Young-diagram inequalities for the SU(5) J₁–J₄ chain

For each n ∈ ℤ, the site aₙ has five states (colours), P swaps two sites, and

H = Σₙ [P(aₙ, aₙ₊₁) + P(aₙ, aₙ₊₄)].

Bound the ground-state energy per site, e, in exact rationals.

Bounds are rounded outwards (lower ones down, upper ones up), but values after ≈ are rounded to the nearest. The gap and percentages come from the printed bounds.

Averaged over n, let x = ⟨P(aₙ, aₙ₊₁)⟩ and y = ⟨P(aₙ, aₙ₊₄)⟩, so that e = x + y. A block here is two groups of sites, with one coupling inside each and one between them. The sum P(A) of all swaps in a group equals Σ(column − row) over the boxes of its Young diagram, which has at most five rows and is written by row lengths. The swaps across are P(A; B) = P(A ∪ B) − P(A) − P(B), and α⊗β → γ gives the diagrams of A, B and A ∪ B. A block's lowest level is a linear inequality on the means, and a linear program combines these.

Single bonds give x ≥ −1 and y ≥ −1, so e ≥ −1 − 1 = −2. Such blocks of three, four, five or six gain nothing in x and y alone.

Bring in the uncoupled p = ⟨P(aₙ, aₙ₊₃)⟩, which must cancel in the end:
- 2P(a₂, a₅; a₁) − P(a₂, a₅) is least for [11]⊗[1] → [111], at 2(−3 + 1) − (−1) = −3, tied with [2]⊗[1] → [21], so 2x + 2y − p ≥ −3.
- P(a₁, a₃, a₅, a₆; a₂, a₄) − P(a₂, a₄) is least for [1111]⊗[2] → [21111], at (−9 + 6 − 1) − 1 = −5, tied with [211]⊗[11] → [21111], [211]⊗[2] → [2211] and [22]⊗[2] → [222], so 4x + y + 2p ≥ −5.
Then e = (1/4)(2x + 2y − p) + (1/8)(4x + y + 2p) + (3/8)y ≥ −3/4 − 5/8 − 3/8 = −7/4 = −1.75. An optimal point is x = −3/4, y = −1, p = −1/2.

Bring in the uncoupled q = ⟨P(aₙ, aₙ₊₂)⟩, r = ⟨P(aₙ, aₙ₊₅)⟩ and t = ⟨P(aₙ, aₙ₊₈)⟩, which must cancel in the end:
- 4P(a₁, a₄, a₆, a₉; a₅) − P(a₁, a₄, a₆, a₉) is least for [1111]⊗[1] → [11111], at 4(−10 + 6) − (−6) = −10, tied with [211]⊗[1] → [2111], [31]⊗[1] → [311] and [4]⊗[1] → [41], so 8x + 8y − 2p − q − 2r − t ≥ −10.
- P(a₁, a₄, a₆; a₂, a₅, a₉) is least for [111]⊗[21] → [21111], at −9 + 3 − 0 = −6, tied with [21]⊗[111] → [21111], so 3x + 2y + p + q + r + t ≥ −6.
- 3P(a₁, a₄, a₅; a₉) − P(a₁, a₄, a₅) is least for [111]⊗[1] → [1111], at 3(−6 + 3) − (−3) = −6, tied with [21]⊗[1] → [211] and [3]⊗[1] → [31], so −x + 2y − p + 3r + 3t ≥ −6.
- P(a₁, a₃, a₅, a₉; a₄, a₆) − P(a₄, a₆) is least for [1111]⊗[2] → [21111], at (−9 + 6 − 1) − 1 = −5, tied with [211]⊗[11] → [21111], [211]⊗[2] → [2211] and [22]⊗[2] → [222], so 3x + 3p − q + 2r ≥ −5.
- 2P(a₁, a₉; a₅) − P(a₁, a₉) is least for [11]⊗[1] → [111], at 2(−3 + 1) − (−1) = −3, tied with [2]⊗[1] → [21], so 4y − t ≥ −3.
Then e = (15/188)(8x + 8y − 2p − q − 2r − t) + (19/188)(3x + 2y + p + q + r + t) + (1/188)(−x + 2y − p + 3r + 3t) + (1/47)(3x + 3p − q + 2r) + (7/188)(4y − t) ≥ −75/94 − 57/94 − 3/94 − 5/47 − 21/188 = −311/188 ≈ −1.6543. An optimal point is x = −95/141, y = −553/564, p = −20/47, q = 17/141, r = −223/282, t = −130/141.

All two-group blocks of up to six among nine consecutive sites, with 8 unknowns, give e ≥ −1.6523 from 8 inequalities, a separate certificate that is not printed. The uncoupled p, q, r and t were picked with hindsight, by trying subsets of the means in this program's certificate.

From above, take products of antisymmetrized blocks. A swap is −1 inside one, and between blocks its mean is the chance of equal colours. Periods of 1, 2, 3, 4 and 5 sites were searched.
- Single sites, repeated every three sites: give colour 1 to a₁, colour 2 to a₂ and colour 3 to a₃. Then x = 0 and y = 0, so e ≤ 0.
- Pairs, repeated every five sites: antisymmetrize a₂a₃ in colours {1, 2} and a₄a₅ in colours {3, 4}; give colour 5 to a₁. Then x = (3×0 − 2×1)/5 = −2/5 and y = (3×0 + 2×1/2)/5 = 1/5, so e ≤ −1/5 = −0.2.
- Up to five sites, repeated every five sites: antisymmetrize a₁a₂a₃a₄a₅ in a singlet. Then x = (−4×1 + 1/5)/5 = −19/25 and y = (−1 + 4×1/5)/5 = −1/25, so e ≤ −4/5 = −0.8.

Numerically, weighted clusters of 7 sites certify e ≥ −1.593 (0.3 s), and a matrix-product state of bond dimension 32 certifies e ≤ −0.913 (25 s). The gap between the rational bounds −1.6523 (from all two-group blocks) and −4/5 is 0.852, about 65% of the best upper bound's depth below the infinite-temperature energy of 0.4.

The matrix-product state has x = −0.750, y = −0.163, p = −0.170, q = −0.291, r = 0.081 and t = 0.203 (uncertified).